Lower bounds from smaller clusters, for charges (+5, −1, −1, −1, −2) of masses (10, 10, 10, 1, 1)

Five point charges move in continuous three-dimensional space, with H = Σ pᵢ²/2mᵢ + Σᵢ<ⱼ qᵢqⱼ/rᵢⱼ and ħ = 1. Particles 1 to 5 have charges +5, −1, −1, −1, −2 and masses 10, 10, 10, 1, 1. E is the bottom of the spectrum, at zero total momentum, with identical particles symmetric in space. Labels such as 12 name groups of particles. Bound E by splitting H.

Bounds are rounded outwards (lower ones down, upper ones up). Gaps, and percentages of them, come from the printed numbers.

If H is split into pieces, E is at least the sum of their ground energies. An attraction −g/r with kinetic energy νk²/2, where the momentum k is conjugate to the separation, has the ground energy −g²/(2ν). An isolated pair has ν = 1/mᵢ + 1/mⱼ:
attracting pairs | g | ν | energy alone
12, 13 | 5 | 0.2 | −62.5
14 | 5 | 1.1 | −11.36
15 | 10 | 1.1 | −45.45

Drop the repulsions (23, 24, 25, 34, 35, 45) and divide each particle's kinetic energy equally among its attractions. Rounded down, the pairs get ν₁₂ = ν₁₃ = 0.125; ν₁₄ = ν₁₅ = 1.025, so E ≥ −½[2 × 25/0.125 + 25/1.025 + 100/1.025] ≥ −260.98. Better, particle 1 gives 0.5 to 12 and 0.5 to 13. Then ν₁₂ = ν₁₃ = 0.15; ν₁₄ = ν₁₅ = 1, and E ≥ −½[2 × 25/0.15 + 25/1 + 100/1] ≥ −229.17.

At zero total momentum p₁ can be eliminated, and any combination Σcₙpₙ with cⱼ − cᵢ = 1 (and c₁ = 0) is conjugate to the separation of i and j. A semidefinite program picks
k₁₂ = p₂ + 0.266p₃ + 0.367p₄ + 0.275p₅, ν₁₂ = 0.1853
k₁₃ = 0.266p₂ + p₃ + 0.367p₄ + 0.275p₅, ν₁₃ = 0.1853
k₁₄ = 0.012p₂ + 0.012p₃ + p₄ + 0.012p₅, ν₁₄ = 1.046
k₁₅ = 0.033p₂ + 0.033p₃ + 0.046p₄ + p₅, ν₁₅ = 1.07
To three decimals, Σνk² is 0.2p₂² + 0.2p₃² + 1.098p₄² + 1.098p₅² + 0.2p₂·p₃ + 0.201p₂·p₄ + 0.2p₂·p₅ + 0.201p₃·p₄ + 0.2p₃·p₅ + 0.198p₄·p₅, and twice the kinetic energy is 0.2p₂² + 0.2p₃² + 1.1p₄² + 1.1p₅² + 0.2p₂·p₃ + 0.2p₂·p₄ + 0.2p₂·p₅ + 0.2p₃·p₄ + 0.2p₃·p₅ + 0.2p₄·p₅. Unrounded, the latter minus the former is positive semidefinite. So E ≥ −½[2 × 25/0.1853 + 25/1.046 + 100/1.07] ≥ −193.60.

A triple can also keep part of a repulsion. Each takes a positive part of the kinetic form, which fixes its three ν (rounded here, with their shares of the isolated values; the rest of each is spent in triples that lack that pair). Its energy is at least inf (hφ)/φ for its Hamiltonian h and any φ > 0 (Barta). Here log φ is a polynomial of 255 terms in compactified distances, and Bernstein expansions verify the infimum. With optimized shares:
123: potential −3.6/r₁₂ − 3.6/r₁₃ + 1/r₂₃, with ν₁₂ = 0.1432 (72%), ν₁₃ = 0.1432 (72%), ν₂₃ = 0.1289 (64%). Its pair 12 alone would have −45.25, and the triple is above −79.103.
124 (and likewise 134): potential −0.3/r₁₂ − 1.225/r₁₄ + 1/r₂₄, with ν₁₂ = 0.01204 (6.0%), ν₁₄ = 0.19320 (18%), ν₂₄ = 0.18192 (17%). Its pair 14 alone would have −3.884, and the triple is above −4.086.
125 (and likewise 135): potential −1.1/r₁₂ − 4.35/r₁₅ + 2/r₂₅, with ν₁₂ = 0.04260 (21%), ν₁₅ = 0.44935 (41%), ν₂₅ = 0.40525 (37%). Its pair 15 alone would have −21.06, and the triple is above −21.459.
145: potential −2.55/r₁₄ − 1.3/r₁₅ + 2/r₄₅, with ν₁₄ = 0.6627 (60%), ν₁₅ = 0.1873 (17%), ν₄₅ = 0.6912 (35%). Its pair 14 alone would have −4.906, and the triple is above −4.936.
So E ≥ −79.103 − 2 × 4.086 − 2 × 21.459 − 4.936 ≥ −135.13.

From above, 300 correlated Gaussians give E ≤ −133.51, in ball arithmetic. Relative to that energy:
pieces | E ≥ | gap | seconds
pairs, equal shares | −260.98 | 95% | –
pairs, tuned shares | −229.17 | 72% | –
pairs, mixed momenta | −193.60 | 45% | 0.03
triples | −135.13 | 1.2% | 92
Thus −135.13 ≤ E ≤ −133.51, from the row for triples. Triples close 97% of the gap that pairs leave.

The rest is uncertified. The triples' own trial energies add up to −134.39, so up to about 46% of their gap comes from bounding them, and the rest from the splitting. With the repulsions dropped, the best triples would give about −192. In the Gaussian state the repulsion is 16.5 (23), 2.66 (24, 34), 22.8 (25, 35) and 2.40 (45), or 74% of the pairs' gap of 60.09. Each triple's mean in that state exceeds its bound. The last column is the loss, relative to |E|, of the best splitting without that triple and its copies.
triple | mean | excess, over all copies | loss without it
123 | −78.816 | 0.287 | 14%
124 (×2) | −3.835 | 0.502 | 3.9%
125 (×2) | −21.110 | 0.698 | 21%
145 | −4.804 | 0.132 | 2.7%

The relaxations' optimal ⟨1/r⟩, beside the Gaussian state's:
pairs | coupling | pairs' optimum | triples' optimum | Gaussians
12, 13 | −5 | 27.0 | 24 | 24.3
14 | −5 | 4.78 | 1.5 | 1.34
15 | −10 | 9.35 | 6.3 | 6.20
23 | +1 | dropped | 16 | 16.5
24, 34 | +1 | dropped | 1.4 | 1.33
25, 35 | +2 | dropped | 5.6 | 5.70
45 | +2 | dropped | 1.2 | 1.20